Which excitation classes a density-matrix bound needs: the bromomethyl anion (H₂CBr⁻), (6e, 6o)

The model geometry is Cs, with these bond lengths in Å: C–Br 2.11; each C–H 1.12. Angles: H1–C–H2 100°, H1–C–Br 96°. H is the Coulomb Hamiltonian of 6 electrons in the 6 natural orbitals of a ¹A′ CASSCF/def2-SVP solution, with 19 inner orbitals (14 a′, 5 a″) kept full. This finite model is defined by its integrals in double precision, and its lower bounds say nothing about the continuum.

Orbitals (Cs labels; main atomic weights):
1 (a′): σ(C–H); H 1s 45%, C 2p 44%
2 (a″): σ(C–H); C 2p 51%, H 1s 49%
3 (a′): σ(C–Br); Br 4p 70%, C 2p 29%
4 (a′): σ*(C–Br); C 2p 56%, Br 4p 25%
5 (a′): σ*(C–H); H 1s 45%, C 2p 31%
6 (a″): σ*(C–H); H 1s 46%, C 2p 41%, non-valence 13%

The determinant Φ with occupations |222000⟩ lies at −2611.0244 hartree. E is H's lowest singlet eigenvalue, in millihartree (mEh) from there, and −E will be called the correlation energy. If operators are sorted by whether each index is filled or empty in Φ, which classes tighten the lower bound?

Energy bounds are rounded outwards (lower ones down, upper ones up). The gaps and percentages that follow come from the printed numbers.

⟨H⟩ is linear in the one- and two-electron density matrices (the moments), so its minimum under conditions that every state obeys is a lower bound, here certified in interval arithmetic. The minimizing moments are called the optimum. With annihilators a, occupations n = a†a and their total N, ⟨B†B⟩ ≥ 0 for any linear combination B of monomials aa (D), a†a† (Q) or a†a (G). For aaa (T1) or a†aa (T2), the three-electron terms cancel in ⟨B†B + BB†⟩ ≥ 0. The moments are spin-invariant, and obey the sum rules ⟨X(N − 6)⟩ = ⟨XS_z⟩ = 0 for X = 1 or a†a.

Full CI (95 ¹A′ functions) gives a state Ψ with the leading weights |222000⟩ 0.961, |220200⟩ 0.012, |112011⟩ 0.0077, |202002⟩ 0.0047, |022020⟩ 0.0039, |211101⟩ 0.0022 and occupations 1.977, 1.976, 1.968, 0.033, 0.023, 0.023. Ψ proves E ≤ −58.2751 and is numerically exact, so a lower bound's gap to that is its own slack. DQG gives E ≥ −61.46 in 0.1 s, a gap of 3.1849 mEh, or 5.5% of the correlation energy.

Write o for an annihilator on the filled orbitals 1, 2 and 3, and v for one on the empty 4, 5 and 6. The column Φ has ⟨B†B⟩, or ⟨B†B + BB†⟩, in Φ for a monomial B on distinct spin orbitals. Moments are uncertified. Barring one class of monomials from the B of DQG gives:
class | monomials | Φ | E ≥ without it | factor on the gap
oo (D) | C(6,2) = 15 | 1 | −63.24 | ×1.56
ov (D) | 6×6 = 36 | 0 | −61.75 | ×1.09
vv (D) | C(6,2) = 15 | 0 | −63.25 | ×1.56
o†o† (Q) | C(6,2) = 15 | 0 | −63.24 | ×1.56
o†v† (Q) | 6×6 = 36 | 0 | −61.63 | ×1.05
v†v† (Q) | C(6,2) = 15 | 1 | −63.21 | ×1.55
o†o (G) | 6×6 = 36 | 0 | −67.98 | ×3.05
o†v (G) | 6×6 = 36 | 0 | −238.5 | ×56.6
v†o (G) | 6×6 = 36 | 1 | −236.8 | ×56.1
v†v (G) | 6×6 = 36 | 0 | −67.07 | ×2.76

Without vv, the optimum violates D, for example on orbitals 3 [σ(C–Br)], 4 [σ*(C–Br)] and 5 [σ*(C–H)]. Take B₁ = a₃↓a₃↑, B₂ = a₄↓a₄↑ and B₃ = a₅↓a₅↑.
rounded mean of | Ψ | optimum
B₁†B₁ = n₃↑n₃↓ | 0.982 | 0.981
B₂†B₂ = n₄↑n₄↓ | 0.013 | 0.014
B₃†B₃ = n₅↑n₅↓ | 0.006 | 0.004
B₁†B₂ = a†₃↑a†₃↓a₄↓a₄↑ | −0.109 | −0.117
B₁†B₃ = a†₃↑a†₃↓a₅↓a₅↑ | −0.007 | −0.020
B₂†B₃ = a†₄↑a†₄↓a₅↓a₅↑ | 0.002 | −0.005
For B = B₁ + 6B₂ + 5B₃, the last column gives ⟨B†B⟩ = 0.981 + 36×0.014 + 25×0.004 − 12×0.117 − 10×0.020 − 60×0.005 = −0.319, against 0.342 in Ψ.

Without o†o†, the optimum violates Q, for example on orbitals 1 [σ(C–H)], 3 [σ(C–Br)] and 4 [σ*(C–Br)]. Take B₁ = a†₄↑a†₄↓, B₂ = a†₃↑a†₃↓ and B₃ = a†₁↑a†₁↓.
rounded mean of | Ψ | optimum
B₁†B₁ = (1−n₄↑)(1−n₄↓) = 1 − n₄↑ − n₄↓ + n₄↑n₄↓ | 0.980 | 0.980
B₂†B₂ = (1−n₃↑)(1−n₃↓) = 1 − n₃↑ − n₃↓ + n₃↑n₃↓ | 0.014 | 0.012
B₃†B₃ = (1−n₁↑)(1−n₁↓) = 1 − n₁↑ − n₁↓ + n₁↑n₁↓ | 0.006 | 0.003
B₁†B₂ = a₄↓a₄↑a†₃↑a†₃↓ = a†₃↑a†₃↓a₄↓a₄↑ | −0.109 | −0.116
B₁†B₃ = a₄↓a₄↑a†₁↑a†₁↓ = a†₁↑a†₁↓a₄↓a₄↑ | −0.020 | −0.052
B₂†B₃ = a₃↓a₃↑a†₁↑a†₁↓ = a†₁↑a†₁↓a₃↓a₃↑ | 0.002 | −0.005
For B = B₁ + 4B₂ + 4B₃, the last column gives ⟨B†B⟩ = 0.980 + 16×0.012 + 16×0.003 − 8×0.116 − 8×0.052 − 32×0.005 = −0.284, against 0.332 in Ψ.

Without o†v, the optimum violates G, for example on orbitals 1, 2 [σ(C–H)] and 5, 6 [σ*(C–H)]. Take B₁ = a†₆↓a₂↓, B₂ = a†₅↑a₁↑ and B₃ = a†₂↑a₆↑.
rounded mean of | Ψ | optimum
B₁†B₁ = n₂↓(1−n₆↓) = n₂↓ − n₂↓n₆↓ | 0.986 | 0.946
B₂†B₂ = n₁↑(1−n₅↑) = n₁↑ − n₁↑n₅↑ | 0.985 | 0.946
B₃†B₃ = (1−n₂↑)n₆↑ = n₆↑ − n₂↑n₆↑ | 0.009 | 0.054
B₁†B₂ = a†₂↓a₆↓a†₅↑a₁↑ = −a†₂↓a†₅↑a₆↓a₁↑ | −0.003 | 0.000
B₁†B₃ = a†₂↓a₆↓a†₂↑a₆↑ = a†₂↑a†₂↓a₆↓a₆↑ | −0.070 | −0.224
B₂†B₃ = a†₁↑a₅↑a†₂↑a₆↑ = a†₁↑a†₂↑a₆↑a₅↑ | 0.016 | 0.217
For B = B₁ − B₂ + 4B₃, the last column gives ⟨B†B⟩ = 0.946 + 0.946 + 16×0.054 − 2×0.000 − 8×0.224 − 8×0.217 = −0.772, against 1.433 in Ψ.

Now add one three-index class to DQG. An eigenvalue is the least value of a condition's mean square over B with coefficients of norm 1, here at the DQG optimum (– if above −10⁻⁵).
class | monomials | Φ | eigenvalue | E ≥ | gap closed
ooo (T1) | C(6,3) = 20 | 1 | – | −61.46 | 0%
oov (T1) | C(6,2)×6 = 90 | 0 | −0.0025 | −59.749 | 54%
ovv (T1) | 6×C(6,2) = 90 | 0 | −0.0026 | −59.936 | 48%
vvv (T1) | C(6,3) = 20 | 1 | – | −61.46 | 0%
o†oo (T2) | 6×C(6,2) = 90 | 0 | – | −61.46 | 0%
o†ov (T2) | 6×6×6 = 216 | 0 | −0.0023 | −59.738 | 54%
o†vv (T2) | 6×C(6,2) = 90 | 1 | – | −61.46 | 0%
v†oo (T2) | 6×C(6,2) = 90 | 1 | – | −61.46 | 0%
v†ov (T2) | 6×6×6 = 216 | 0 | −0.0024 | −59.844 | 51%
v†vv (T2) | 6×C(6,2) = 90 | 0 | – | −61.46 | 0%

Within o†ov, the DQG optimum violates T2, for example on orbitals 1, 2 [σ(C–H)] and 6 [σ*(C–H)]. Take B₁ = a†₂↓a₆↑a₁↑ and B₂ = a†₁↓a₆↑a₂↑ (braces are anticommutators).
rounded mean of | Ψ | DQG
{B₁†, B₁} = n₁↑(1−n₂↓)n₆↑ + (1−n₁↑)n₂↓(1−n₆↑) = n₂↓ − n₁↑n₂↓ + n₁↑n₆↑ − n₂↓n₆↑ | 0.0110 | 0.0129
{B₂†, B₂} = (1−n₁↓)n₂↑n₆↑ + n₁↓(1−n₂↑)(1−n₆↑) | 0.0022 | −0.0003
{B₁†, B₂} = −[n₆↑ + (1−n₆↑)]a†₁↑a†₁↓a₂↓a₂↑ = −a†₁↑a†₁↓a₂↓a₂↑ | −0.0044 | −0.0050
The last column's −0.0003 for B₂ is already impossible, and the cross term makes it worse. For B = B₁ + 2B₂, ⟨B†B + BB†⟩ = 0.0129 − 4×0.0003 − 4×0.0050 = −0.0083, against 0.0022 in Ψ. Alone, this 2×2 block gives E ≥ −61.35, closing 3.5% of the gap.

Two classes in the same B also bring their cross terms. The best six of the 21 pairs within T1 or T2:
pair | their separate shares | E ≥ | gap closed
o†ov with v†ov | 54% and 51% | −59.367 | 66%
o†oo with v†ov | 0% and 51% | −59.377 | 65%
o†ov with v†vv | 54% and 0% | −59.407 | 64%
o†vv with v†ov | 0% and 51% | −59.415 | 64%
oov with vvv | 54% and 0% | −59.441 | 63%
oov with ovv | 54% and 48% | −59.470 | 62%

Across o†ov and v†ov, the DQG optimum violates T2, for example on orbitals 1 [σ(C–H)], 3 [σ(C–Br)], 4 [σ*(C–Br)] and 5 [σ*(C–H)]. Take B₁ = a†₃↓a₅↑a₁↑, B₂ = a†₃↓a₅↑a₃↑ and B₃ = a†₅↓a₄↑a₃↑, with {B₁†, B₃} = 0.
rounded mean of | Ψ | DQG
{B₁†, B₁} = n₁↑(1−n₃↓)n₅↑ + (1−n₁↑)n₃↓(1−n₅↑) = n₃↓ − n₁↑n₃↓ + n₁↑n₅↑ − n₃↓n₅↑ | 0.003565 | 0.002625
{B₂†, B₂} = n₃↑(1−n₃↓)n₅↑ + (1−n₃↑)n₃↓(1−n₅↑) | 0.002649 | 0.002559
{B₃†, B₃} = n₃↑n₄↑(1−n₅↓) + (1−n₃↑)(1−n₄↑)n₅↓ | 0.001378 | 0.000421
{B₁†, B₂} = [(1−n₃↓)n₅↑ − n₃↓(1−n₅↑)]a†₁↑a₃↑ = −(n₃↓ − n₅↑)a†₁↑a₃↑ | −0.001709 | −0.002522
{B₂†, B₃} = [n₃↑ + (1−n₃↑)]a†₅↑a†₅↓a₄↑a₃↓ = a†₅↑a†₅↓a₄↑a₃↓ | −0.000013 | 0.000305
For B = 2B₁ + 2B₂ − B₃, the last column gives ⟨B†B + BB†⟩ = 4×0.002625 + 4×0.002559 + 0.000421 − 8×0.002522 − 4×0.000305 = −0.000239, against 0.012614 in Ψ. Alone, this 3×3 block gains next to nothing.

Across o†oo and v†ov, the DQG optimum violates T2, for example on orbitals 1, 2 [σ(C–H)], 4 [σ*(C–Br)] and 5, 6 [σ*(C–H)]. Take B₁ = a†₆↓a₄↓a₁↑, B₂ = a†₂↓a₁↓a₁↑ and B₃ = a†₆↓a₅↓a₁↑.
rounded mean of | Ψ | DQG
{B₁†, B₁} = n₁↑n₄↓(1−n₆↓) + (1−n₁↑)(1−n₄↓)n₆↓ = n₆↓ + n₁↑n₄↓ − n₁↑n₆↓ − n₄↓n₆↓ | 0.0178 | 0.0159
{B₂†, B₂} = n₁↑n₁↓(1−n₂↓) + (1−n₁↑)(1−n₁↓)n₂↓ | 0.0131 | 0.0129
{B₃†, B₃} = n₁↑n₅↓(1−n₆↓) + (1−n₁↑)(1−n₅↓)n₆↓ | 0.0090 | 0.0056
{B₁†, B₂} = [n₁↑ + (1−n₁↑)]a†₂↓a†₄↓a₆↓a₁↓ = a†₂↓a†₄↓a₆↓a₁↓ | −0.0026 | −0.0027
{B₁†, B₃} = [n₁↑(1−n₆↓) − (1−n₁↑)n₆↓]a†₄↓a₅↓ = (n₁↑ − n₆↓)a†₄↓a₅↓ | 0.0016 | 0.0028
{B₂†, B₃} = [n₁↑ + (1−n₁↑)]a†₁↓a†₆↓a₅↓a₂↓ = a†₁↓a†₆↓a₅↓a₂↓ | 0.0080 | 0.0085
For B = B₁ + 2B₂ − 3B₃, the last column gives ⟨B†B + BB†⟩ = 0.0159 + 4×0.0129 + 9×0.0056 − 4×0.0027 − 6×0.0028 − 12×0.0085 = −0.0117, against 0.0352 in Ψ. Alone, this 3×3 block gives E ≥ −61.44, closing 0.6% of the gap.

From the best pair, classes are added according to the eigenvalue that they expose at the last optimum.
added | eigenvalue | spin-adapted operators | E ≥ | gap over −E | DQG gap closed | seconds
o†ov, v†ov | −0.0025 | 162 | −59.367 | 1.9% | 66% | 0.4
o†vv | −0.00038 | 198 | −59.098 | 1.4% | 74% | 0.5
o†oo | −0.00026 | 234 | −58.797 | 0.90% | 84% | 0.5
v†oo | −0.00027 | 270 | −58.4729 | 0.34% | 94% | 0.7
v†vv | −0.00011 | 306 | −58.3877 | 0.19% | 96% | 0.9
ooo, oov, ovv, vvv | not calculated | 396 | −58.3857 | 0.19% | 97% | 1

With 41% of the operators, o†ov and v†ov bring 68% of what all of T1 and T2 bring.